The occupation of 16a in propargyl alcohol from energy bounds alone

Propargyl alcohol, C₃H₄O, has the SMILES C#CCO, whose order numbers its heavy atoms. The conformer taken has these (x, y, z) in Å: C1 (−0.06, 0.30, −1.86), C2 (−0.10, −0.06, −0.71), C3 (−0.09, −0.48, 0.70), O4 (−0.09, 0.61, 1.61), H on C1 (−0.05, 0.63, −2.88), H on C3 (−1.00, −1.05, 0.92), H on C3 (0.76, −1.15, 0.87), H on O4 (0.64, 1.20, 1.36). Ĥ is the Coulomb Hamiltonian of 8 electrons (22 more are frozen) in 7 orbitals: 12a² 13a² 14a² 15a² of Hartree–Fock (RHF) in cc-pVDZ, and the span of their 3 most occupied MP2 natural virtuals. Its rounded integrals define a finite-basis problem, not the continuum one. Energies are in mEh, with totals counted from E(RHF) = −190.726 Eh. The Fock levels are 12a −535 (54% on O4), 13a −474 (75% on O4), 14a −400 (48% on C1), 15a −392 (49% on C1), 16a 323 (50% on C1), 17a 336 (51% on C2) and 18a 1032. Percentages are uncertified weights of orbitals on atoms and, below, of vectors in excitations i → a of the RHF determinant (only the largest are listed).

ψ is the lowest of 490 ¹A states (in C₁), and A is the occupation of 16a, the number of electrons in that orbital. Operators are projected on these states. Enclose ⟨A⟩ in ψ from the concavity of the lowest energy of Ĥ + λA, using a sharp floor under the second level and these trial states, found anew at each λ in fixed orbitals: configuration interaction truncated by excitation rank. Bounds are rounded outwards. Widths are taken from the printed bounds; other table entries, intermediate steps and diagnostics use unrounded values.

As exceptions, the worked example's bounds on ⟨A⟩, its δ, each λ* and ratios quoted in the text come from the printed numbers. The Ritz bound U is rounded up, and Temple's L down.

The RHF value is 0. A's spectrum lies between A₋ = 0 and A₊ = 2. With ψ as a trial state, the lowest ¹A level of Ĥ + λA obeys E₀(λ) ≤ E₀(0) + λ⟨A⟩. So ⟨A⟩ is enclosed by a Ritz bound U ≥ E₀(0) and Temple's L = E − σ²/(β − E) ≤ E₀(±λ), where E and σ are a trial state's mean energy and spread. β is the second level (at λ = 0, 75% 15a → 16a) rounded down, and is proved by an untimed Cholesky factorization after lifting the lowest state. λ is in mEh.

CISDT (255 functions) has U = −66.8. At λ = 1000, L = −46.23 − 51.262²/(311 + 46.23) ≈ −53.6, so ⟨A⟩ ≥ (−53.6 + 66.8)/1000 ≈ 0.01. At λ = −100, L = −72.52 − 77.108²/(187 + 72.52) ≈ −95.5, so ⟨A⟩ ≤ (−66.8 + 95.5)/100 ≈ 0.29.
λ | E | σ | β | L | ⟨A⟩
−500 | −326.1 | 123 | −300 | −910.2 | ≤ 1.69
−200 | −81.1 | 85.8 | 86 | −125.1 | ≤ 0.30
−100 | −72.5 | 77.1 | 187 | −95.5 | ≤ 0.29
−50 | −69.5 | 74.0 | 237 | −87.4 | ≤ 0.42
−20 | −67.9 | 72.4 | 266 | −83.6 | ≤ 0.84
0 | −66.9 | 71.4 | 283 | −81.5 | –
200 | −59.4 | 64.0 | 307 | −70.7 | ≥ −0.02
500 | −52.7 | 57.4 | 309 | −61.8 | ≥ 0.01
1000 | −46.2 | 51.3 | 311 | −53.6 | ≥ 0.01
2000 | −39.9 | 45.5 | 312 | −45.9 | ≥ 0.01

Summed over excited states, the uncertified curvature −E₀″(0) is χ = 2×0.0712²/622 (60% 14a 15a → 16a 17a) + 2×0.166²/864 (46% 15a² → 17a²) + 2×0.112²/1198 (22% 14a 15a → 16a 17a) + 2×0.0776²/1212 (20% 14a → 18a) + … ≈ 0.000170. If the uncertainty δ = U − L(0) = 14.7 and χ stayed constant, ±λ would give a width of 2δ/λ + χλ, which is least, 0.14, at λ* = √(29.4/0.000170) ≈ 420. At the two best λ, though, E − L is 7.4 and 23. Of the actual 0.28, rounding aside, about 74% comes from the errors of L, 15% from curvature and the rest from the error of U. Upper bounds E cannot replace L: doing so at λ = ±50 would claim [0.0444, 0.0516], and miss the true 0.0539.

For each trial space, trying round λ in a range set by λ*, the excitation gap and A's spread, and with the width in units of 0.0539, the distance from RHF's 0 to the uncertified true 0.0539:
trial | dimension | ms each | δ | λ* | best λ tried | lower | upper | width
RHF | 1 | <0.1 | 320 | 1900 | 2000, −100 | A₋ | A₊ | 37
CISD | 91 | 0.5 | 15 | 420 | 1000, −100 | 0.01 | 0.30 | 5.4
CISDT | 255 | 3 | 15 | 420 | 1000, −100 | 0.01 | 0.29 | 5.2
CISDTQ | 420 | 6 | 0.17 | 45 | ±50 | 0.047 | 0.064 | 0.32
CISDTQ5 | 480 | 9 | 0.16 | 43 | ±50 | 0.047 | 0.063 | 0.30

From CISDT to CISDTQ5, δ shrinks 94-fold and the width 18-fold. The largest changes of occupation from RHF are 13a −0.008, 14a −0.053, 15a −0.050, 16a +0.054 and 17a +0.054 (uncertified).

Varying C1–C2 (moving its two sides rigidly), with new orbitals but λ kept near its best value above, CISDTQ5 gives:
C1–C2 | RHF value | β − U | δ | λ | lower | upper
1.10 Å | 0 | 430 | 0.076 | ±50 | 0.0360 | 0.0447
1.21 Å | 0 | 352 | 0.16 | ±50 | 0.047 | 0.063
1.40 Å | 0 | 252 | 0.51 | ±50 | 0.072 | 0.116
1.60 Å | 0 | 186 | 0.19 | ±20 | 0.127 | 0.163
1.90 Å | 0 | 131 | 5.1 | 100, −50 | 0.15 | 0.48

So ⟨A⟩ rises at each step up to 1.60 Å.